Density-matrix bounds for bromoketene (BrCHCO) as the C1–O bond stretches, (8e, 8o)

The model geometry is planar Cs, with these bond lengths in Å: C1–O 1.16; C1–C2 1.32; C2–Br 1.88; C2–H 1.08. Angles: O–C1–C2 180°, Br–C2–C1 120°, H–C2–C1 122°. From there C1–O is set to r = 1, 1.16, 1.4, 1.7, 2, 2.3 and 2.9 Å, the pieces moving rigidly. At each point H is the Coulomb Hamiltonian of 8 electrons in the 8 natural orbitals of a ¹A′ CASSCF/def2-SVP solution, with 24 inner orbitals (18 a′, 6 a″) kept full. This finite model is defined by its integrals in double precision, and its lower bounds say nothing about the continuum.

Orbitals at 1.16 Å (Cs labels; main atomic weights):
1 (a′): σ(C1–O, C1–C2); C1 2s 40%, O 2p 30%
2 (a′): σ(C1–O, C1–C2); C1 2p 41%, O 2p 35%
3 (a″): π(C1–C2); C2 2p 62%, C1 2p 35%
4 (a′): in-plane π(C1–O); O 2p 66%, C1 2p 32%
5 (a′): in-plane π*(C1–O); C1 2p 60%, O 2p 32%
6 (a″): π*(C1–O, C1–C2); C1 2p 51%, C2 2p 35%
7 (a′): σ*(C1–O, C1–C2); C1 2s 53%, O 2p 12%, C2 2p 12%
8 (a′): σ*(C1–O, C1–C2); C1 2p 41%, C2 2s 16%, C2 2p 14%, non-valence 10%

E(r) is H's lowest singlet eigenvalue, in millihartree (mEh) from −2723.107 hartree. The correlation energy will mean its depth below the restricted Hartree–Fock solution of H that is reached from Φ, the closed-shell determinant of these orbitals with most weight in that state. How do the lower bounds hold up along this path, and do MP2 or coupled cluster fall below them?

Energy bounds are rounded outwards (lower ones down, upper ones up), and MP2, CCSD and CCSD(T) energies towards E. The bounds' gaps, and the percentages that follow, come from the printed numbers.

⟨H⟩ is linear in the one- and two-electron density matrices (the moments), so its minimum under conditions that every state obeys is a lower bound, here certified in interval arithmetic. The minimizing moments are called the optimum. With annihilators a, occupations n = a†a and their total N, ⟨B†B⟩ ≥ 0 for any linear combination B of monomials aa (D), a†a† (Q) or a†a (G). For aaa (T1) or a†aa (T2), the three-electron terms cancel in ⟨B†B + BB†⟩ ≥ 0. The moments are spin-invariant, and obey the sum rules ⟨X(N − 8)⟩ = ⟨XS_z⟩ = 0 for X = 1 or a†a.

Full CI gives the trial state Ψ (¹A′), which is numerically exact, so the gaps below are the lower bounds' own slack.
r | natural occupations | weight of Φ | correlation energy | E ≤
1 Å | 1.99 1.98 1.97 1.96 0.04 0.03 0.02 0.01 | 0.95 | 94.9 | −40.603
1.16 Å | 1.98 1.98 1.95 1.95 0.05 0.05 0.02 0.01 | 0.93 | 120 | −121.127
1.4 Å | 1.98 1.95 1.93 1.89 0.11 0.07 0.05 0.02 | 0.88 | 161 | −69.311
1.7 Å | 1.98 1.92 1.88 1.78 0.22 0.12 0.08 0.02 | 0.80 | 194 | 34.42
2 Å | 1.98 1.90 1.73 1.57 0.43 0.27 0.10 0.02 | 0.65 | 177 | 106.10
2.3 Å | 1.98 1.89 1.49 1.27 0.72 0.52 0.11 0.02 | 0.43 | 163 | 139.20
2.9 Å | 1.98 1.88 1.17 1.05 0.95 0.84 0.12 0.02 | 0.23 | 162 | 152.914

Lower bounds, with each gap as a share of the correlation energy:
r | DQ | DQG | DQG+T1 | DQG+T1+T2
1 Å | −345 (321%) | −50.73 (11%) | −43.21 (2.7%) | −40.830 (0.24%)
1.16 Å | −488 (306%) | −134.48 (11%) | −124.82 (3.1%) | −121.515 (0.32%)
1.4 Å | −634 (351%) | −89.9 (13%) | −76.45 (4.4%) | −70.429 (0.69%)
1.7 Å | −898 (481%) | 4.5 (15%) | 22.32 (6.2%) | 31.59 (1.5%)
2 Å | −1077 (668%) | 72.0 (19%) | 91.75 (8.1%) | 102.23 (2.2%)
2.3 Å | −1177 (807%) | 106.1 (20%) | 126.28 (7.9%) | 136.11 (1.9%)
2.9 Å | −1287 (889%) | 125.9 (17%) | 144.48 (5.2%) | 150.948 (1.2%)
mean seconds | 0.2 | 0.3 | 0.6 | 4.8

Next is the DQG optimum, uncertified. An eigenvalue is the least value of a condition's mean square over B with coefficients of norm 1 (– if above −10⁻⁵). At 2.9 Å another singlet is so close that the optimum may resemble a mixture of states.
r | DQG gap | largest difference from Ψ's occupations | T1 eigenvalue | T2 eigenvalue | gap closed by T1
1 Å | 10.127 | 0.0049 | −0.0055 | −0.0088 | 74%
1.16 Å | 13.353 | 0.0080 | −0.0069 | −0.0098 | 72%
1.4 Å | 20.589 | 0.015 | −0.011 | −0.016 | 65%
1.7 Å | 29.92 | 0.021 | −0.019 | −0.031 | 60%
2 Å | 34.1 | 0.050 | −0.033 | −0.052 | 58%
2.3 Å | 33.1 | 0.11 | −0.063 | −0.095 | 61%
2.9 Å | 27.014 | 0.15 | −0.064 | −0.10 | 69%

At 1.16 Å, Ψ has the leading weights |22220000⟩ 0.931, |22202000⟩ 0.020, |22020200⟩ 0.018 (digits are occupations of that point's natural orbitals, in order). The DQG optimum violates T1, for example on orbitals 2 [σ(C1–O, C1–C2)] and 7, 8 [σ*(C1–O, C1–C2)]. For B = a₈↑a₇↑a₂↑ (braces are anticommutators), {B†, B} = n₂↑n₇↑n₈↑ + (1−n₂↑)(1−n₇↑)(1−n₈↑) = 1 − n₂↑ − n₇↑ − n₈↑ + n₂↑n₇↑ + n₂↑n₈↑ + n₇↑n₈↑ has the rounded mean 0.000 in Ψ, but −0.003 in that optimum. Alone, this inequality gives E ≥ −133.66, closing 6.1% of the gap.

That optimum also violates T2, for example on orbitals 1 [σ(C1–O, C1–C2)], 3 [π(C1–C2)] and 4 [in-plane π(C1–O)]. Take B₁ = a†₄↓a₃↑a₁↑ and B₂ = a†₁↓a₄↑a₃↑.
rounded mean of | Ψ | DQG
{B₁†, B₁} = n₁↑n₃↑(1−n₄↓) + (1−n₁↑)(1−n₃↑)n₄↓ = n₄↓ + n₁↑n₃↑ − n₁↑n₄↓ − n₃↑n₄↓ | 0.0246 | 0.0247
{B₂†, B₂} = (1−n₁↓)n₃↑n₄↑ + n₁↓(1−n₃↑)(1−n₄↑) | 0.0046 | −0.0001
{B₁†, B₂} = [n₃↑ + (1−n₃↑)]a†₁↑a†₁↓a₄↓a₄↑ = a†₁↑a†₁↓a₄↓a₄↑ | 0.0036 | 0.0081
The last column's −0.0001 for B₂ is already impossible, and the cross term makes it worse. For B = B₁ − 2B₂, ⟨B†B + BB†⟩ = 0.0247 − 4×0.0001 − 4×0.0081 = −0.0081, against 0.0286 in Ψ. Alone, this 2×2 block gains next to nothing.

At 2 Å, where the DQG gap is largest in mEh, Ψ has the leading weights |22220000⟩ 0.647, |22202000⟩ 0.116, |22111100⟩ 0.079. The DQG optimum violates T1, for example on orbitals 3 [σ(C1–O)], 4 [in-plane π(C1–O)], 5 [in-plane π*(C1–O)] and 6 [σ*(C1–O)]. Take B₁ = a₆↑a₅↑a₄↓ and B₂ = a₆↓a₆↑a₃↑.
rounded mean of | Ψ | DQG
{B₁†, B₁} = n₄↓n₅↑n₆↑ + (1−n₄↓)(1−n₅↑)(1−n₆↑) = 1 − n₄↓ − n₅↑ − n₆↑ + n₄↓n₅↑ + n₄↓n₆↑ + n₅↑n₆↑ | 0.005 | 0.001
{B₂†, B₂} = n₃↑n₆↑n₆↓ + (1−n₃↑)(1−n₆↑)(1−n₆↓) | 0.006 | −0.003
{B₁†, B₂} = −[n₆↑ + (1−n₆↑)]a†₄↓a†₅↑a₆↓a₃↑ = −a†₄↓a†₅↑a₆↓a₃↑ | −0.001 | −0.016
The last column's −0.003 for B₂ is already impossible, and the cross term makes it worse. For B = B₁ + B₂, ⟨B†B + BB†⟩ = 0.001 − 0.003 − 2×0.016 = −0.034, against 0.009 in Ψ. Alone, this 2×2 block gives E ≥ 72.9, closing 2.6% of the gap.

That optimum also violates T2, for example on orbitals 3 [σ(C1–O)], 5 [in-plane π*(C1–O)] and 6 [σ*(C1–O)]. Take B₁ = a†₃↓a₆↑a₃↑ and B₂ = a†₅↓a₆↑a₅↑.
rounded mean of | Ψ | DQG
{B₁†, B₁} = n₃↑(1−n₃↓)n₆↑ + (1−n₃↑)n₃↓(1−n₆↑) = n₃↓ − n₃↑n₃↓ + n₃↑n₆↑ − n₃↓n₆↑ | 0.044 | 0.018
{B₂†, B₂} = n₅↑(1−n₅↓)n₆↑ + (1−n₅↑)n₅↓(1−n₆↑) | 0.008 | −0.002
{B₁†, B₂} = [n₆↑ + (1−n₆↑)]a†₃↑a†₅↓a₅↑a₃↓ = a†₃↑a†₅↓a₅↑a₃↓ | 0.003 | 0.020
The last column's −0.002 for B₂ is already impossible, and the cross term makes it worse. For B = B₁ − B₂, ⟨B†B + BB†⟩ = 0.018 − 0.002 − 2×0.020 = −0.024, against 0.046 in Ψ. Alone, this 2×2 block gives E ≥ 72.4, closing 1.2% of the gap.

At 2.9 Å, Ψ has the leading weights |22220000⟩ 0.231, |22111100⟩ 0.216, |22202000⟩ 0.195. The DQG optimum violates T1, for example on orbitals 2 [π(C1–C2)], 4 [in-plane π(C1–O)], 5 [in-plane π*(C1–O)] and 7 [π*(C1–C2)]. Take B₁ = a₇↑a₅↑a₂↑ and B₂ = a₇↑a₄↑a₂↑.
rounded mean of | Ψ | DQG
{B₁†, B₁} = n₂↑n₅↑n₇↑ + (1−n₂↑)(1−n₅↑)(1−n₇↑) = 1 − n₂↑ − n₅↑ − n₇↑ + n₂↑n₅↑ + n₂↑n₇↑ + n₅↑n₇↑ | 0.007 | 0.001
{B₂†, B₂} = n₂↑n₄↑n₇↑ + (1−n₂↑)(1−n₄↑)(1−n₇↑) | 0.007 | −0.005
{B₁†, B₂} = [n₂↑n₇↑ − (1−n₂↑)(1−n₇↑)]a†₅↑a₄↑ = −(1 − n₂↑ − n₇↑)a†₅↑a₄↑ | 0.001 | 0.039
The last column's −0.005 for B₂ is already impossible, and the cross term makes it worse. For B = B₁ − B₂, ⟨B†B + BB†⟩ = 0.001 − 0.005 − 2×0.039 = −0.082, against 0.012 in Ψ. Alone, this 2×2 block, the better of two tried, gives E ≥ 126.1, closing 0.7% of the gap.

MP2, CCSD (iterated from the CISD amplitudes) and CCSD(T) are floating-point values for the same H, on the restricted Hartree–Fock solution that Φ relaxes to.
r | HOMO–LUMO gap (hartree) | MP2 | CCSD | CCSD(T)
1 Å | 0.76 | −21.1 | −40.11 | −40.405
1.16 Å | 0.72 | −96.1 | −120.26 | −120.76
1.4 Å | 0.61 | −37.4 | −66.6 | −68.21
1.7 Å | 0.52 | 110.6 | 45.8 | 35.10
2 Å | 0.51 | 215.8 | 123.8 | 110.1
2.3 Å | 0.50 | 245.3 | 156.7 | 143.9
2.9 Å | 0.50 | 261.8 | 172.6 | 160.6
All the values shown lie above the upper bounds, and so above E.

One point's lower bound and another's upper bound enclose E(2.9 Å) − E(1.16 Å), which the trial energies put at 274.041.
conditions | at least | at most | width over that
DQG | 125.9 − (−121.127) = 247.027 | 152.914 − (−134.48) = 287.394 | 15%
DQG+T1 | 144.48 − (−121.127) = 265.607 | 152.914 − (−124.82) = 277.734 | 4.4%
DQG+T1+T2 | 150.948 − (−121.127) = 272.075 | 152.914 − (−121.515) = 274.429 | 0.86%
DQG proves that 1.16 Å is the lowest of these points in this orbital space, whereas DQ cannot rule out 1 Å, 1.4 Å, 1.7 Å, 2 Å, 2.3 Å or 2.9 Å.